Free energy of the hard-core lattice gas on the close-packed triangular bilayer with two types of bond

The infinite close-packed triangular bilayer has sites A and B in each cell (x,y). With a bare letter meaning cell 0, the bonds of type 1 are the translates of A–A(1,0), A–A(0,1), A–A(1,−1), A–B, A–B(−1,0) and A–B(0,−1); those of type 2 are the translates of B–B(1,0), B–B(0,1) and B–B(1,−1). Each site holds n = 0 or 1 particles. The Boltzmann weight has a factor (1 − nᵢnⱼ) for each bond of type 1, (1/8)^(nᵢnⱼ) for each bond of type 2 and (1/2)^nᵢ for each site. Z sums these weights on a box of N sites with free boundaries. Bound p = lim (ln Z)/N, which is −βf per site.

Bounds are rounded outwards (lower ones down, upper ones up). Gaps and percentages come from the printed numbers.

Give the states 0, 1 independent probabilities (1, 0) on A; (8/9, 1/9) on B, which breaks no exclusion. By Gibbs–Bogoliubov, p is at least any state's entropy plus its mean log weight, here 0.1744 + (1/54) ln(1/8) + (1/18) ln(1/2), so p ≥ 0.0973.

Order the sites by y, then x, then letter, and write the weight as a product of one factor W per site, which depends on that site and on a few earlier ones, its shield. Summing over the last site turns its W into a number R(shield), and so on backwards, so each site multiplies Z by between min R and max R. Moving a positive factor from some sites in one W to their translates in another leaves p unchanged, and can make R more even. Each site is numbered 0, and its shield 1, 2, … is the first k of its list, but always includes those before the semicolon, with which it interacts.
A: B(−1,0), A(−1,0), A(1,−1), B(0,−1), A(0,−1); B(1,−1), A(2,−1), B(2,−1), B(−2,0), A(3,−1), A(−2,0), B(3,−1), B(−3,0), A(4,−1)
B: A, B(−1,0), B(1,−1), B(0,−1); B(2,−1), A(2,−1), A(1,−1), A(3,−1), A(−1,0), B(3,−1), B(−2,0), A(4,−1), A(−2,0), B(4,−1)
States that break an exclusion within the shield cannot occur, and are left out.

With nothing moved, only the sites that interact with site 0 matter.
A: With the exclusion already obeyed on 1–2, 3–4, 2–5, 3–5 and 4–5, W = (1 − n₀n₁)(1 − n₀n₂)(1 − n₀n₃)(1 − n₀n₄)(1 − n₀n₅) · (1/2)^n₀, so R(00000) = 1 + 1/2 = 3/2, and otherwise R = 1.
B: With the exclusion already obeyed on 1–2 and 1–4, W = (1 − n₀n₁) · (1/8)^(n₀n₂ + n₀n₃ + n₀n₄) · (1/2)^n₀, so R(0000) = 1 + 0.500 = 1.500, R(0001) = R(0010) = R(0100) = 1 + 0.063 = 1.063, R(0011) = R(0101) = R(0110) = 1 + 0.008 = 1.008, R(0111) = 1 + 0.001 = 1.001, R(1000) = R(1010) = 1.000.
Hence, rounding outwards, 1 × 1.000 ≤ e^(2p) ≤ 3/2 × 1.500, and 0.000 ≤ p ≤ 0.406.

At k = 4, move factors from 2 of A to 0 of A; 3 of A to 0 of A; 5 of A to 0 of A; 1 of A to 0 of B and 4 of A to 0 of B.
A: With the exclusion already obeyed on 1–2, 3–4, 2–5, 3–5 and 4–5, W = (1 − n₀n₁)(1 − n₀n₂)(1 − n₀n₃)(1 − n₀n₄)(1 − n₀n₅) · (1/2)^n₀ · (5/6)^(3n₀ − n₁ − n₂ − n₃ − n₄ − n₅), so R(00000) = 1 + 125/432 = 557/432, R(01010) = R(01100) = R(10001) = R(10010) = R(10100) = 36/25, and otherwise R = 6/5.
B: With the exclusion already obeyed on 1–2 and 1–4, W = (1 − n₀n₁) · (1/8)^(n₀n₂ + n₀n₃ + n₀n₄) · (1/2)^n₀ · (5/6)^(2n₀), so R(0000) = 1 + 0.347 = 1.347, R(0001) = R(0010) = R(0100) = 1 + 0.043 = 1.043, R(0011) = R(0101) = R(0110) = 1 + 0.005 = 1.005, R(0111) = 1 + 0.001 = 1.001, R(1000) = R(1010) = 1.000.
Hence, rounding outwards, 6/5 × 1.000 ≤ e^(2p) ≤ 36/25 × 1.348, and 0.091 ≤ p ≤ 0.332.

Next, arbitrary moved factors are optimized for each side separately, the lower one by a local search. The upper bound is then the Markov entropy decomposition, which replaces the entropy per site by that of a site given its shield. Gaps are relative to Δ ≈ 0.203, the midpoint of the best bounds.
k | shield states | p ≥ | p ≤ | gap/Δ | time
4 | 21 | 0.195 | 0.231 | 18% | 0.2 s
5 | 31 | 0.195 | 0.231 | 18% | 0.2 s
6 | 44 | 0.195 | 0.223 | 14% | 0.3 s
7 | 56 | 0.1979 | 0.2062 | 4.1% | 0.2 s
8 | 87 | 0.1996 | 0.2061 | 3.2% | 0.3 s
10 | 212 | 0.2025 | 0.2051 | 1.3% | 0.4 s
12 | 514 | 0.2028 | 0.2047 | 0.94% | 0.8 s
14 | 1,239 | 0.2028 | 0.2041 | 0.64% | 4 s

Adding A(2,−1) for A and A(1,−1) for B at k = 7 divides the gap by 3.4, while adding B(2,−1) for B at k = 5 doesn't change it to the digits shown. The Bethe approximation, 0.2136, lies 4.7% of Δ above the best upper bound. At k = 12, the upper bound is 0.406 with nothing moved, 0.2443 with one-site factors, 0.2055 with pairs and 0.2047 with triples, as with all factors.

The local distribution that attains the k = 14 upper bound has, uncertified, ⟨nᵢnⱼ⟩ = 0.003 on type 2 and ⟨nᵢ⟩ = 0.111, against 0.012 and 0.056 in the product state. With the weight (1/2)^(nᵢ) changed to w^(nᵢ), w = 5/11 gives p ≤ 0.1936 and w = 11/20 gives p ≤ 0.2149. As p is convex in ln w, with slope ⟨nᵢ⟩, chords to p ≥ 0.2028 prove 0.096 ≤ ⟨nᵢ⟩ ≤ 0.127, averaged over sites.